Ground-state conditions that use the Hamiltonian: 6 electrons in 5 orbitals of dimethylformamide with its N–C3 bond stretched to 1.95 Å

Dimethylformamide (C₃H₇NO, SMILES CN(C)C=O, with its heavy atoms numbered from the left), with its N–C3 bond stretched from 1.44 to 1.95 Å. Bond lengths in Å: C1–N 1.44; N–C4 1.34. We keep 6 electrons in 5 localized RHF/6-31G orbitals, and freeze the other 34. Filled in the mean field: 1 = σ(C1–N), 2 = σ(N–C3), 3 = π(N–C4). Empty: 4 = σ*(N–C3), 5 = σ*(C1–N).

H = Σ h_pq E_pq + ½ Σ (pq|rs)(E_pq E_rs − δ_qr E_ps), where E_pq = a_p†a_q + b_p†b_q, and a and b annihilate up and down electrons. Our bounds are for this finite model, defined by these rounded integrals, with h_pq = h_qp, (pq|rs) = (qp|rs) = (rs|pq) and all others zero. All energies are in millihartree.
h11 = −3461, h22 = −3019, h33 = −2963, h44 = −2219, h55 = −2324, h12 = −237, h14 = 42, h15 = 501, h24 = −614, h25 = 50, h45 = −25
(11|11) = 743, (11|22) = 439, (11|33) = 521, (11|44) = 378, (11|55) = 669, (22|22) = 614, (22|33) = 484, (22|44) = 537, (22|55) = 416, (33|33) = 589, (33|44) = 404, (33|55) = 482, (44|44) = 566, (44|55) = 358, (55|55) = 662
(12|12) = 23, (13|13) = 45, (14|14) = 21, (15|15) = 167, (23|23) = 43, (24|24) = 159, (25|25) = 20, (34|34) = 16, (35|35) = 22, (45|45) = 16
(11|12) = 33, (11|14) = −30, (11|15) = −65, (11|24) = 133, (11|25) = −35, (11|45) = 6, (22|12) = 27, (22|14) = 23, (22|15) = −109, (22|24) = 94, (22|45) = 5, (33|12) = 25, (33|14) = −14, (33|15) = −131, (33|24) = 146, (33|25) = −5, (33|45) = 20, (44|12) = 9, (44|14) = 25, (44|15) = −90, (44|24) = −2, (44|25) = 4, (44|45) = 6, (55|12) = 24, (55|14) = −27, (55|15) = −24, (55|24) = 127, (55|25) = −29, (55|45) = 6
(12|14) = 14, (12|15) = −17, (12|24) = 22, (12|25) = −17, (12|45) = −13, (13|23) = 24, (13|34) = 8, (13|35) = −27, (14|24) = −13, (14|25) = −10, (14|45) = −14, (15|24) = −58, (15|25) = −2, (15|45) = −16, (23|34) = 23, (23|35) = −12, (24|25) = −6, (24|45) = 9, (25|45) = 14, (34|35) = −4

We want to raise a lower bound on the energy E of the lowest singlet by using that it is an eigenstate, and not just any state. The variational 2-RDM (two-electron reduced density matrix) lower bound, or bootstrap, is a semidefinite program. Its unknowns are the one- and two-body moments (expectation values), and it minimizes ⟨H⟩ under conditions that the true state meets. The moments that it finds, the minimizer, need not be those of any state. They can be taken real, and averaged over spin rotations and the changes of orbitals' signs that leave H unchanged. They obey the sum rules ⟨N⟩ = 6, ⟨E_pq N⟩ = 6⟨E_pq⟩ and ⟨S²⟩ = 0, with ⟨b_p†a_q S₊⟩ = 0 since S₊ = Σ a_p†b_p annihilates a singlet. The usual conditions are ⟨O†O⟩ ≥ 0 for every O that removes two electrons (the P condition), adds two (Q) or moves one (G), and each splits into a singlet and a triplet block by the spin of O. We first tried the removal, attachment and spin-flip conditions below on top of P, Q and G, with thresholds just under the exact ones, but together they closed under 1% of the gap. So, to give them more to do, we start with G alone. At each step we try further conditions, going on to larger ones, up to a limit, if none gains much. We shortlist them by their results, and from that list keep the cheapest that gains at least half as much as the best.

For orbital 1, say, α1 = a1†a1, β1 = b1†b1, α1′ = 1 − α1, n1 = E11, m1 = 2 − n1, S1 is its spin, and z1, s1 and d1 project on zero, single and double occupation. A configuration lists the number of electrons in each orbital. The upper bound comes from a trial state, here the lowest singlet eigenvector, at −11431.135. Its main configurations, with their weights rounded down, are 22200 96.4%, 20220 2.3%, 02202 0.63%, 11211 0.22%, 11220 0.13%, 21210 0.11%. Numbers are computed in floating point unless they are called proved. Proved bounds are rounded outwards. Unproved energies and gains can be off by 1 in their last digit, as we round them so that they add up. Working uses the printed numbers, an expectation value given without working uses the unrounded moments, and a 0 may be a small number rounded.

If O takes the state into sectors whose energies are all at least E + Δ, then ⟨O†[H, O]⟩ ≥ Δ⟨O†O⟩. With O a combination of single annihilators (removal) or creators (attachment), this is a matrix condition on the two-body moments, as in the extended Koopmans theorem. For spin flips, O is a combination of the a_p†b_q, and we add the same inequality for O†, which cancels the three-body terms.

We need proved thresholds Δ. The trial state proves E ≤ −11431.135, and P, Q and G prove these bounds on the neighbouring sectors, all rounded outwards.
Removing an electron gives a doublet, at least −11027.157. So removal energies are at least −11027.157 − (−11431.135) ≥ 403.
Adding an electron gives a doublet, at least −11200.835. So attachment energies are at least −11200.835 − (−11431.135) ≥ 230.
Flipping a spin gives a triplet, at least −11178.366. So spin-flip energies are at least −11178.366 − (−11431.135) ≥ 252.

Step 1. G alone gives −11439.238, which leaves a gap of 8.103. We show a few of the moments, rounded, in units of 10⁻⁴. We mostly pick ones that differ a lot from the trial state's, or that a test below depends on.
moment | meaning | trial state | minimizer
m3 | holes in π(N–C4) | 6 | 83
m2n5 | holes in σ(N–C3) times electrons in σ*(C1–N) | 37 | 285
m3n5 | holes in π(N–C4) times electrons in σ*(C1–N) | 7 | 219
n4n5 | electrons in σ*(N–C3) times electrons in σ*(C1–N) | 32 | 405
S2·S3 | spin correlation of σ(N–C3) and π(N–C4) | 0 | −6
E41² | a pair from σ(C1–N) to σ*(N–C3) | −243 | −1537
E51² | a pair from σ(C1–N) to σ*(C1–N) | −1611 | −1956
Against the trial state, the minimizer changes the terms of H that move no electrons by +10.43. Among the others, it saves most on moving a pair from σ(C1–N) to σ*(C1–N) (−5.77), then a pair from σ(C1–N) to σ*(N–C3) (−2.72), then a pair from π(N–C4) to σ*(C1–N) (−2.67).
With K = n4 + n5 electrons excited, ⟨K(K − 1)⟩/⟨K⟩ would be 1 for double excitations alone. It is 1.01 in the trial state and 1.88 in the minimizer, whose excitations come in larger bunches.

The largest Δ at which each condition holds in the trial state is 466 for removal, 245 for attachment and 268 for spin flips, and in the minimizer 471, 248 and −3. That leaves out the eigenvectors of the right-hand side's matrix with eigenvalues under 0.0001.

At each step we search separately for broken removal, attachment and spin-flip inequalities, and reserve up to two numbered tests for them in this step, and up to one in each later step, even if other kinds of test promise more. To find the other numbered tests, we scan thousands of simple inequalities at the minimizer, and pick a few that it breaks, favouring short ones with a large estimated gain. For contrast, we sometimes add one that it meets.

(1) This tests the energy of flipping a spin in π(N–C4), with O = a3†b3. We write out the commutator's largest terms, with the moments as plain numbers, and add the others last.
⟨[O†, [H, O]]⟩ = ⟨(344/3) S2·S3 + (92/3) E42m3 − (184/3) E43E32 + (128/3) S3·S4 + 32 E21m3 + 120 S1·S3 + (176/3) S3·S5 + …⟩ = (344/3)(−0.0006) + (92/3)(0.0017) − (184/3)(−0.0007) + (128/3)(−0.001) + 32(0.0006) + 120(−0.0001) + (176/3)(−0.0002) + 0.01 ≈ −0.01
⟨O†O + OO†⟩ = ⟨m3 − 2 z3⟩ = 0.0026
With Δ = 252, ⟨[O†, [H, O]]⟩ − Δ⟨O†O + OO†⟩ = −0.01 − 252(0.0026) ≈ −0.67, which is impossible. The trial state gives 0.

(2) Let F be the part of H on σ*(N–C3) and σ*(C1–N), with the mean field of electrons outside (2 in orbital 1, 2 in orbital 2, 2 in orbital 3), which makes h44 = 223, h55 = 601 and h45 = 47.
Diagonalizing it for each number of electrons and spin that can occur there, and rounding down to eighths, shows that F is at least: (0, 0) 0, (1, ½) 217.125, (2, 0) 985.375, (2, 1) 1166, (3, ½) 2305.75, (4, 0) 4276.
With X = n4 + n5 and T = S4 + S5, it follows that F ≥ L = −84 X + 288 X² − 49 T². This is a subsystem constraint.
As plain numbers, the minimizer has ⟨F⟩ = 67.31, ⟨X⟩ = 0.0858, ⟨X²⟩ = 0.2473 and ⟨T²⟩ = 0.0029, so ⟨F − L⟩ = 67.31 + 84(0.0858) − 288(0.2473) + 49(0.0029) ≈ 3.44, so it holds. The trial state gives 7.35.

Erdahl's T1 condition is ⟨O†O + OO†⟩ ≥ 0 for any sum O of products of three annihilators. The three-body terms cancel. T2 is like T1, but for products of a creator followed by two annihilators. Three sets in braces give the orbitals for each of O's three factors. Doublet or quartet limits O to that spin.
A condition's cost is its number of Lagrange multipliers: one for an equation or inequality, and r(r + 1)/2 for each spin block with r rows, which makes 1000 for P, Q and G. Its least eigenvalue is that of its matrix at the current minimizer, in the moments' units, with a row for each distinct product of operators. Its gain is the rise in the bound when we add it and solve again.
To search for good orbitals for a type of condition, we estimate the gains of many choices, solve with up to three of the most promising, and list the best. Other candidates may just take the orbitals of a numbered test. In all we solve with 13 conditions, and list 10.
condition | cost | least eigenvalue | gain
(1) alone | 1 | – | 0.100
T2 on {3}†{1,5}{1,5} | 11 | −55 | 0.372
attachment energies ≥ 230 | 15 | – | 0.000
removal energies ≥ 403 | 15 | – | 0.000
doublet T1 on {1}{1,2}{4,5} | 21 | −30 | 0.628
triplet P | 55 | 6.9 | 0.000
triplet Q | 55 | −17 | 0.734
singlet Q | 120 | −396 | 5.802
singlet P | 120 | −276 | 3.744
spin-flip energies ≥ 252 | 325 | – | 0.991
We keep singlet Q, and the gap falls to 2.301.

Step 2. The unit is now 10⁻⁵.
moment | meaning | trial state | minimizer
m1n5 | holes in σ(C1–N) times electrons in σ*(C1–N) | 2873 | 3138
n4n5 | electrons in σ*(N–C3) times electrons in σ*(C1–N) | 323 | 1074
S4·S5 | spin correlation of σ*(N–C3) and σ*(C1–N) | −82 | −207
E12E54 | electrons from σ(N–C3) to σ(C1–N) and from σ*(N–C3) to σ*(C1–N) | 98 | 422
E41E52 | electrons from σ(C1–N) to σ*(N–C3) and from σ(N–C3) to σ*(C1–N) | −1671 | −345
⟨K(K − 1)⟩/⟨K⟩ is 1.18, against 1.01 in the trial state.

(3) Let T = S2 + S3 + S4, the spin of σ(N–C3), π(N–C4) and σ*(N–C3), and X = s4 − s2 − s3. If just 4 is singly occupied, X = 1 and a spin is left over, so T² ≥ ¾. Otherwise X ≤ 0. So T² ≥ ¾X.
⟨T² − ¾X⟩ = ⟨(3/2) s2 + (3/2) s3 + 2 S2·S3 + 2 S2·S4 + 2 S3·S4⟩ = (3/2)(350) + (3/2)(12) + 2(14) + 2(−240) + 2(−25) = 41, so it holds. The trial state gives 279.

(4) This tests the amplitude for moving an electron from σ(C1–N) to σ(N–C3) with the Q operators u = b1†b5†, v = b2†b4† and w = b2†b5†.
⟨u†u⟩ = ⟨β1′β5′⟩ = ⟨½ m1 − ¼ m1n5 + ⅓ S1·S5⟩ = ½(1800) − ¼(3138) + ⅓(−162) = 61.5
⟨v†v⟩ = ⟨β2′β4′⟩ = ⟨½ m2 − ¼ m2n4 + ⅓ S2·S4⟩ = ½(5377) − ¼(10351) + ⅓(−240) = 20.75
⟨w†w⟩ = ⟨β2′β5′⟩ = ⟨½ m2 − ¼ m2n5 + ⅓ S2·S5⟩ = ½(5377) − ¼(939) + ⅓(119) ≈ 2493
⟨u†v⟩ = ⟨b1†b5†b4b2⟩ = ⟨⅙ E12E54 − ⅙ E52E14⟩ = ⅙(422) − ⅙(10) ≈ 69
⟨u†w⟩ = ⟨−b2†b1 + b2†b1β5⟩ = ⟨−½ E21 + ⅙ E21n5 − ⅙ E51E25⟩ = −½(870) + ⅙(98) − ⅙(−31) = −413.5
⟨v†w⟩ = ⟨−b5†b4β2′⟩ = ⟨−⅙ E54m2 − ⅙ E52E24⟩ = −⅙(−114) − ⅙(−210) = 54
For O = 5u − 4v + w, ⟨O†O⟩ = 25(61.5) + 16(20.75) + 2493 − 40(69) + 10(−413.5) − 8(54) = −2964.5, which is impossible. The trial state gives 315.

The stability condition is ⟨[O†, [H, O]]⟩ ≥ 0 for every combination O of the E_pq, which keeps N and S and so can't lower the energy.
We solve with 12 conditions, and list 10.
condition | cost | least eigenvalue | gain
(4) alone | 1 | – | 0.193
T2 on {1,2}†{2}{4} | 13 | −25 | 0.026
removal energies ≥ 403 | 15 | – | 0.000
attachment energies ≥ 230 | 15 | – | 0.000
doublet T1 on {2}{1,2}{4,5} | 21 | −85 | 0.160
triplet Q | 55 | −77 | 0.230
triplet P | 55 | −30 | 0.031
singlet P | 120 | −1198 | 0.766
spin-flip energies ≥ 252 | 325 | – | 0.000
stability condition | 325 | – | 0.000
The last addition has raised the gain of triplet P from 0.000 to 0.031. We keep singlet P, and the gap falls to 1.535.

Step 3. The unit is now 10⁻⁴.
moment | meaning | trial state | minimizer
m2n5 | holes in σ(N–C3) times electrons in σ*(C1–N) | 37 | 103
n4n5 | electrons in σ*(N–C3) times electrons in σ*(C1–N) | 32 | 116
S2·S5 | spin correlation of σ(N–C3) and σ*(C1–N) | 4 | 13
E21E54 | electrons from σ(C1–N) to σ(N–C3) and from σ*(N–C3) to σ*(C1–N) | 169 | 252
E41E52 | electrons from σ(C1–N) to σ*(N–C3) and from σ(N–C3) to σ*(C1–N) | −167 | 23
⟨K(K − 1)⟩/⟨K⟩ is 1.23, against 1.01 in the trial state.

(5) W = S1·S5 − 2 S2·S5 vanishes unless σ*(C1–N) has an unpaired electron. If only orbital 1 has one too, W ≥ −¾, and if only 2 has, W ≥ −½. If both have, W is −¼ in the quartet and ¼ ± ½√7 in the doublets. So, rounding down, W ≥ −(9/8) s5.
⟨(9/8) s5 + S1·S5 − 2 S2·S5⟩ = (9/8)(26) + (−18) − 2(13) = −14.75, which is impossible. The trial state gives 4.1. Mixing in 14.75/18.85 ≈ 78% of the trial state would repair it, so alone it can close at most that much of the gap.

(6) This tests the amplitude for moving two electrons from σ(C1–N) and σ*(N–C3) to σ(N–C3) and σ*(C1–N) with the T2 operators u = b5†a1a5 and v = b4†a2a5, writing (u,v) for ⟨u†v + vu†⟩.
(u,u) = ⟨α1α5β5′ + α1′α5′β5⟩ = ⟨½ n5 − d5 + ⅔ S1·S5⟩ = ½(173) − 73 + ⅔(−18) = 1.5
(v,v) = ⟨α2β4′α5 + α2′β4α5′⟩ = ⟨½ n5 + ¼ m2n4 − ¼ m2n5 − ¼ n4n5 + ⅓ S2·S4 + ⅓ S2·S5 + ⅓ S4·S5⟩ = ½(173) + ¼(1026) − ¼(103) − ¼(116) + ⅓(−25) + ⅓(13) + ⅓(−14) ≈ 280
(u,v) = ⟨−a2†b5†b4a1⟩ = ⟨−⅓ E21E54 − ⅙ E51E24⟩ = −⅓(252) − ⅙(−247) ≈ −43
For O = 7u + v, (O,O) = 49(1.5) + 280 + 14(−43) = −248.5, which is impossible. The trial state gives 127. So alone it can close at most 248.5/375.5 ≈ 66% of the gap.

We solve with 14 conditions, and list 11.
condition | cost | least eigenvalue | gain
(6) alone | 1 | – | 0.174
(5) alone | 1 | – | 0.046
removal energies ≥ 403 | 15 | – | 0.000
attachment energies ≥ 230 | 15 | – | 0.000
doublet T1 on {2}{1,2}{4,5} | 21 | −14 | 0.193
T2 on {2,5}†{5}{1,4} | 46 | −8.5 | 0.183
T2 on {4,5}†{5}{1,2} | 46 | −15 | 0.279
triplet Q | 55 | −14 | 0.390
triplet P | 55 | −9.9 | 0.113
(5) for every choice of orbitals | 60 | – | 0.057
spin-flip energies ≥ 252 | 325 | – | 0.000
The last addition has raised the gain of triplet Q from 0.230 to 0.390. We keep T2 on {4,5}†{5}{1,2}, and the gap falls to 1.256.

Step 4.
moment | meaning | trial state | minimizer
m3 | holes in π(N–C4) | 6 | 18
z1 | σ(C1–N) empty | 67 | 71
n4n5 | electrons in σ*(N–C3) times electrons in σ*(C1–N) | 32 | 65
S1·S4 | spin correlation of σ(C1–N) and σ*(N–C3) | 5 | 12
E41E52 | electrons from σ(C1–N) to σ*(N–C3) and from σ(N–C3) to σ*(C1–N) | −167 | −57
Against the trial state, the minimizer changes the terms of H that move no electrons by +1.76. Among the others, it saves most on moving two electrons from σ(C1–N) and σ(N–C3) to σ*(N–C3) and σ*(C1–N) (−1.20), then a pair from σ(C1–N) to σ*(C1–N) (−0.42), then a pair from σ(N–C3) to σ*(N–C3) (−0.42).

(7) The spin of σ*(N–C3) can couple to σ(C1–N) only while that holds one electron, and S1·S4 is −¾ in a singlet and ¼ in a triplet. So S1·S4 ≤ ¼ s1.
⟨¼ s1 − S1·S4⟩ = ¼(31) − 12 = −4.25, which is impossible. The trial state gives 4.5.

(8) The spin of σ(C1–N) can't pair fully with σ(N–C3) and σ*(C1–N) at once. They have spin j ≤ 1, and its product with a spin ½ is at least −(j + 1)/2. So S1·(S2 + S5) ≥ −s1.
⟨s1 + S1·S2 + S1·S5⟩ = 31 + (−20) + (−16) = −5, which is impossible. The trial state gives 4.5. So alone it can close at most 5/9.5 ≈ 53% of the gap.

T2′ extends T2 by letting each of its two squares add its own single annihilators, on any of the same orbitals, to O. We can ask that a few orbitals have a positive reduced density matrix, with only the electron numbers and spins that the other orbitals can complete. Its higher moments are new unknowns, shared with any other condition on those orbitals. A density matrix has a row for each allowed state. Higher moments are chosen to make the least eigenvalue as large as possible, even where kept conditions share them.
We solve with 26 conditions, and list 12. From a long list like this one we also drop some at random, but never the best of all.
condition | cost | least eigenvalue | gain
(8) alone | 1 | – | 0.046
removal energies ≥ 403 | 15 | – | 0.000
density matrix of {1,4} | 15 | −4.6 | 0.130
attachment energies ≥ 230 | 15 | – | 0.000
(7) for every choice of orbitals | 20 | – | 0.056
(8) for every choice of orbitals | 30 | – | 0.059
triplet Q | 55 | −7.0 | 0.268
triplet P | 55 | −2.7 | 0.029
density matrix of {1,2,5} | 91 | −1.0 | 0.403
T2 on {1,2,4}†{5}{1,2} | 99 | −7.9 | 0.198
T2′ on {1,2}†{5}{1,2} | 115 | −9.4 | 0.184
spin-flip energies ≥ 252 | 325 | – | 0.001
We keep triplet Q, and the gap falls to 0.988.

Step 5.
moment | meaning | trial state | minimizer
m3 | holes in π(N–C4) | 6 | 13
m1n5 | holes in σ(C1–N) times electrons in σ*(C1–N) | 287 | 303
n4n5 | electrons in σ*(N–C3) times electrons in σ*(C1–N) | 32 | 59
E21² | a pair from σ(C1–N) to σ(N–C3) | 50 | 77
E51E42 | electrons from σ(C1–N) to σ*(C1–N) and from σ(N–C3) to σ*(N–C3) | 894 | 942

(9) This tests the amplitude for moving a pair from σ(C1–N) to σ(N–C3) with the T2 operators u = b2†a1a5, v = b2†a2a4 and w = b1†a2a5.
(u,u) = ⟨α1β2′α5 + α1′β2α5′⟩ = ⟨½ m1 − ¼ m1m2 − ¼ m1n5 + ¼ m2n5 + ⅓ S1·S2 + ⅓ S1·S5 + ⅓ S2·S5⟩ = 2
(v,v) = ⟨α2β2′α4 + α2′β2α4′⟩ = ⟨½ m2 − z2 + ⅔ S2·S4⟩ = 7
(w,w) = ⟨β1′α2α5 + β1α2′α5′⟩ = ⟨½ m2 − ¼ m1m2 + ¼ m1n5 − ¼ m2n5 + ⅓ S1·S2 + ⅓ S1·S5 + ⅓ S2·S5⟩ = 306
(u,v) = ⟨a1†a5†a4a2⟩ = ⟨⅙ E12E54 − ⅙ E52E14⟩ = 0
(u,w) = ⟨−a2†b2†b1a1⟩ = ⟨−½ E21²⟩ = −38
(v,w) = ⟨−a5†b2†b1a4⟩ = ⟨−⅓ E21E54 − ⅙ E51E24⟩ = −27
For O = 6u + 3v + w, (O,O) = 36(2) + 9(7) + 306 + 36(0) + 12(−38) + 6(−27) = −177, which is impossible. The trial state gives 68. So alone it can close at most 177/245 ≈ 72% of the gap.

We solve with 10 conditions, and list 8.
condition | cost | least eigenvalue | gain
(9) alone | 1 | – | 0.051
attachment energies ≥ 230 | 15 | – | 0.000
removal energies ≥ 403 | 15 | – | 0.000
triplet P | 55 | 3.0 | 0.000
density matrix of {1,2,5} | 91 | −0.60 | 0.197
doublet T1 on {2,5}{1,2,4}{1,4,5} | 171 | −9.5 | 0.397
T2 on {1,2,4,5}†{4}{1,2} | 172 | −5.8 | 0.131
spin-flip energies ≥ 252 | 325 | – | 0.000
The last addition has cut the gain of triplet P from 0.029 to 0.000. We keep doublet T1 on {2,5}{1,2,4}{1,4,5}, and the gap falls to 0.591.

How much does the threshold matter? The least spin-flip energy, from the sectors' lowest eigenvalues, is 262.6. We impose the spin-flip condition with several thresholds, valid or not.
Δ | bound at the start | with our other additions
152 | −11439.146 | −11431.726
252 | −11438.247 | −11431.726
273 | −11437.374 | −11431.585
298 | −11414.422 | −11372.409
368 | over 100 above the trial state | over 100 above the trial state
From Δ = 298 on, a result lies above the trial state's −11431.135. So a threshold that is only guessed can give a false bound.

Our five additions cost 512. Leaving out each addition in turn would lose 1.543, 0.239, 0.003, 0.288 and 0.397. For comparison, P, Q and G leave 1.145 alone, or 0.001 with all of T2′.

For the conditions that we kept, the Lagrange multipliers write H as a constant plus terms with nonnegative expectation values (a sum-of-squares certificate, too long to print). Rounding them and the trial state, checking in exact arithmetic and rounding the result outwards proves −11431.727 ≤ E ≤ −11431.135.
Evaluating the certificate in the trial state shows where the remaining gap is, rounded so as to add up: 0.286 in G, 0.089 in singlet Q, 0.064 in singlet P, 0.013 in T2 on {4,5}†{5}{1,2}, 0.024 in triplet Q and 0.115 in doublet T1 on {2,5}{1,2,4}{1,4,5}.